Certified bond orders and spin correlations of a C₁₀H₁₀ non-Kekulé diradical with one square in the Hubbard model

The molecule is C₁₀H₁₀, with the SMILES [CH2]C1=CC(C([CH2])=CC=C)=C1. Its 10 carbons, numbered in that order, have one π orbital each, and the 10 bonds are 1–2–3–4–5–6, 7–8–9, 2–10, 4–10 and 5–7. The Hamiltonian is H = −t Σ hᵢⱼ + U Σ nᵢ↑nᵢ↓, where hᵢⱼ = Σσ (c†ᵢσ cⱼσ + h.c.) hops along a bond. Here t = 1 and U = 4, so energies are in units of t.

Consider the lowest state of this finite lattice model with 10 π electrons and total spin S = Sᶻ = 0, or the equal mixture if there are several. We bound its expectation values of 11 local operators X, such as h₁₂, n₆↑n₆↓ and S₈·S₉. A bond's order is ⟨hᵢⱼ⟩/2.

Bounds are rounded outwards (lower ones down, upper ones up, after a tiny safety margin that can shift even round values). Ratios and percentages come from the printed numbers.

The Hückel levels are ±2.324, ±1.732, ±1.147, ±0.530 and 0 (twice), so 10 free electrons leave an open shell, with two in the two orbitals at 0. A Lanczos vector of spin 0 over 63,504 determinants shows that the lowest singlet has ⟨H⟩ ≤ −5.3672, against −4.5141 for the best determinant found, a correlation energy of 0.8531. So that singlet's ⟨X⟩ lies between the least and greatest values over all moments that obey its ceiling on ⟨H⟩, make ⟨A†B⟩ a positive semidefinite matrix, and have ⟨A†Z⟩ = 0 for Z = Σnᵢ − 10 and the total Sᶻ and S⁺. They are also invariant under spin rotations, particle–hole conjugation and the symmetry (3↔10). A and B run over 1, cᵢσ, nᵢ, nᵢ↑nᵢ↓, cᵢ↑cᵢ↓ and the spins Sᵢ and the families below, together with adjoints, spin-rotated images and i ↔ j.

level | added | moments | ⟨H⟩ ≥ | room under the ceiling | room/correlation energy | seconds for all X
1 | nᵢ↓cᵢ↑ on the 10 atoms | 230 | −6.3683 | 1.0011 | 117% | 1.2
2 | Sᶻᵢcⱼ↑ + S⁻ᵢcⱼ↓ on the 10 bonds | 398 | −5.7517 | 0.3845 | 45% | 2.6
3 | Sᶻᵢcₖ↑ + S⁻ᵢcₖ↓ on the 11 pairs i, k two bonds apart; nᵢcⱼ↑ on the 10 bonds; c†c and cc on all 45 pairs (the D, Q and G conditions) | 1804 | −5.4917 | 0.1245 | 15% | 86
4 | stationarity conditions, ⟨[H, A†B]⟩ = 0, true of any eigenstate, for A and B of the form cᵢ↑ or nᵢ↓cᵢ↑ | 1820 | −5.4728 | 0.1056 | 12% | 100

Each end of each interval on ⟨X⟩ has its own verified certificate.

X | level 1 | level 2 | level 3 | level 4 | symmetry-averaged trial state
h₁₂ | [−0.34, 1.95] | [0.24, 1.80] | [0.644, 1.588] | [0.821, 1.366] | 1.188
h₂₃ | [−0.07, 1.34] | [0.18, 1.14] | [0.370, 0.956] | [0.479, 0.820] | 0.651
h₃₄ | [−0.01, 1.37] | [0.34, 1.24] | [0.580, 1.099] | [0.723, 0.995] | 0.867
h₄₅ | [−0.46, 1.76] | [−0.02, 1.47] | [0.295, 1.165] | [0.428, 0.999] | 0.701
h₅₆ | [−0.36, 1.94] | [0.13, 1.74] | [0.491, 1.491] | [0.639, 1.303] | 1.060
h₁₂ − h₂₃ | [−1.39, 1.82] | [−0.70, 1.46] | [−0.201, 1.120] | [0.036, 0.882] | 0.537
n₅↑n₅↓ | [0.00, 0.38] | [0.036, 0.235] | [0.066, 0.180] | [0.105, 0.151] | 0.121
n₆↑n₆↓ | [−0.01, 0.34] | [0.001, 0.186] | [0.015, 0.124] | [0.035, 0.090] | 0.061
S₃·S₁₀ | [−0.74, 0.74] | [−0.57, 0.72] | [−0.068, 0.209] | [−0.038, 0.190] | 0.179
S₄·S₅ | [−0.73, 0.73] | [−0.54, 0.17] | [−0.381, 0.041] | [−0.341, 0.019] | −0.162
S₈·S₉ | [−0.75, 0.75] | [−0.70, 0.09] | [−0.630, −0.154] | [−0.592, −0.206] | −0.467

Level 4 proves that bond 1–2 has a higher order than 2–3. No level proves that the spins on atoms 3 and 10 are ferromagnetically correlated, as in the trial state. Subtracting level 4's intervals of h₁₂ and h₂₃ would give [0.001, 0.887], 1.05 times as wide as bounding the difference itself. Stationarity narrows the intervals by 15% for S₄·S₅ up to 60% for n₅↑n₅↓.

A worse trial state raises the ceiling. At level 3 the interval for h₂₃ then grows like this:

ceiling raised by | room | interval | width/√room
0 | 0.1245 | [0.370, 0.956] | 1.7
0.1 | 0.2245 | [0.265, 1.040] | 1.6
0.4 | 0.5245 | [0.058, 1.192] | 1.6
2 | 2.1245 | [−0.524, 1.414] | 1.3

From the first row to the third, the width goes as the room to the power 0.46, near the ½ expected if the least energy at fixed ⟨X⟩ is quadratic in ⟨X⟩.